How a Zeeman field on C7 polarizes the rest of 3-cyanopyridine

3-Cyanopyridine, C₆H₄N₂, is the planar ring N–CH–C(CN)–CH–CH–CH, numbered 1 to 6 in that order, with C7–N8 on C3. The ring atoms lie on a circle in the yz plane, with z pointing from its centre to N1 and numbers increasing from +z towards +y, and outside bonds are radial. It has N1–C2 = 1.33, C2–C3 = 1.41, C3–C4 = 1.41, C4–C5 = 1.39, C5–C6 = 1.40, C6–N1 = 1.33, C3–C7 = 1.44, C7–N8 = 1.16 and C–H = 1.09 Å. Ĥ is the Coulomb Hamiltonian of 8 π electrons (46 more are frozen) in 8 orbitals: π₁² π₂² π₃² π₄² of Hartree–Fock (RHF) in cc-pVDZ, and the 4 virtual π combinations closest to the STO-3G space. Its rounded integrals define a finite-basis problem, not the continuum one. Energies are in Eh, with totals counted from E(RHF) = −338.450 Eh. The Fock levels are π₁ −0.578, π₂ −0.500 (37% on C7), π₃ −0.404 (34% on C4), π₄ −0.367 (26% on C3), π₅ 0.150 (29% on C6), π₆ 0.190 (32% on C2), π₇ 0.335 (30% on C7) and π₈ 0.452 (23% on C3). Percentages are uncertified weights of orbitals on atoms and, below, of vectors in excitations i → a of the RHF determinant (only the largest are listed).

ψ is the lowest of 1764 ¹A′ states (in Cs), with energy E₀. Let O_b be the π spin S_z on atom b, in Löwdin-orthogonalized projections of the valence STO-3G functions. Adding −εO_a to Ĥ, where a is C7, changes ⟨O_b⟩ by εR_b to first order. Bound R_b, first when b is C5. Bounds are rounded outwards. Widths are taken from the printed bounds; other table entries, intermediate steps and diagnostics use unrounded values.

As an exception, the self-response's ratio to the uncoupled one comes from the printed numbers. Its range is rounded outwards.

R_b = 2⟨f|K⁻¹|g⟩, where K = Ĥ − E₀, and f and g are O_aψ and O_bψ, both triplets. An untimed diagonalization, then verified, supplies ψ and the gap in K ⪰ Δ for each symmetry in which f has a part:
symmetry | states | lowest state | Δ | f consists of | ‖f‖ | ‖g‖ | ⟨f, g⟩
³A′ | 2352 | 49% π₄ → π₅ | 0.179 | 39% π₂ → π₇ and 21% π₂ → π₈ | 0.4016 | 0.3981 | −0.0015

For any x and y, with residuals r = f − Kx and s = g − Ky, J = ⟨f, y⟩ + ⟨x, s⟩ is off by ⟨r|K⁻¹|s⟩. As ‖2K⁻¹ − 1/Δ‖ ≤ 1/Δ, R_b lies in 2J + (⟨r, s⟩ ± ‖r‖‖s‖)/Δ (Barnsley–Robinson). With x = y = 0 this is (−0.001515 ± 0.4016×0.3981)/0.179 ≈ [−0.91, 0.89]. Taking x = f/ω, with f's mean excitation energy ω = 0.344, and y likewise, gives −0.0189 + (−0.0009647 ± 0.1565×0.1682)/0.179 ≈ [−0.18, 0.13]. Later rows make J stationary in larger spaces: the span of O_cψ over all atoms c, or excitations of the determinant. Widths are relative to the uncertified R_b = −0.0372.
x and y | dimension | ms | 2J | centre shift | ± | R_b | relative width | R_a
x = y = 0 | 0 | 53 | 0 | −0.008 | 0.893 | [−0.91, 0.89] | 4840% | [0.00, 1.81]
x ∝ f, y ∝ g | 1 | 72 | −0.019 | −0.005 | 0.147 | [−0.18, 0.13] | 833% | [0.93, 1.22]
span of all O_cψ | 7 | 73 | −0.033 | −0.007 | 0.067 | [−0.11, 0.03] | 376% | [1.025, 1.083]
singles | 16 | 170 | −0.018 | −0.037 | 0.817 | [−0.88, 0.77] | 4440% | [0.74, 2.19]
up to doubles | 172 | 170 | −0.015 | −0.036 | 0.8 | [−0.86, 0.75] | 4330% | [0.75, 2.19]
up to triples | 748 | 190 | −0.036 | −0.007 | 0.13 | [−0.18, 0.09] | 726% | [1.02, 1.22]
up to quadruples | 1604 | 340 | −0.035 | −0.01 | 0.089 | [−0.14, 0.05] | 511% | [1.02, 1.18]
up to quintuples | 2180 | 660 | −0.03722 | −0.0001 | 0.00249 | [−0.0399, −0.0348] | 14% | [1.0412, 1.0441]

The 7 vectors made from the correlated ψ give an interval 12 times narrower than the 172 excitations of the determinant.

For all atoms, beside the uncertified sum over uncoupled RHF orbitals:
b | bonds from C7 | ⟨f, g⟩ | uncoupled | x ∝ f, y ∝ g | span of all O_cψ | up to quintuples | first of all the trial spaces to fix the sign
C7 | 0 | 0.1613 | 0.297 | [0.93, 1.22] | [1.025, 1.083] | [1.0412, 1.0441] | x ∝ f, y ∝ g
C3 | 1 | −0.0144 | −0.013 | [−0.32, 0.06] | [−0.19, −0.04] | [−0.1117, −0.1066] | span of all O_cψ
N8 | 1 | −0.1534 | −0.284 | [−1.20, −1.00] | [−1.127, −1.063] | [−1.0858, −1.0825] | x ∝ f, y ∝ g
C2 | 2 | 0.0036 | 0.001 | [−0.09, 0.24] | [0.01, 0.16] | [0.0796, 0.0848] | span of all O_cψ
C4 | 2 | 0.0034 | 0.001 | [−0.09, 0.23] | [0.01, 0.15] | [0.0752, 0.0804] | span of all O_cψ
N1 | 3 | −0.0015 | −0.0004 | [−0.17, 0.13] | [−0.11, 0.03] | [−0.0382, −0.0335] | up to quintuples
C5 | 3 | −0.0015 | −0.0004 | [−0.18, 0.13] | [−0.11, 0.03] | [−0.0399, −0.0348] | up to quintuples
C6 | 4 | 0.0025 | −0.0002 | [−0.12, 0.21] | [−0.01, 0.14] | [0.0613, 0.0665] | up to quintuples

The signs provably alternate with the number of bonds. By the best bounds on R_a, the self-response is 3.50 to 3.52 times the uncoupled one.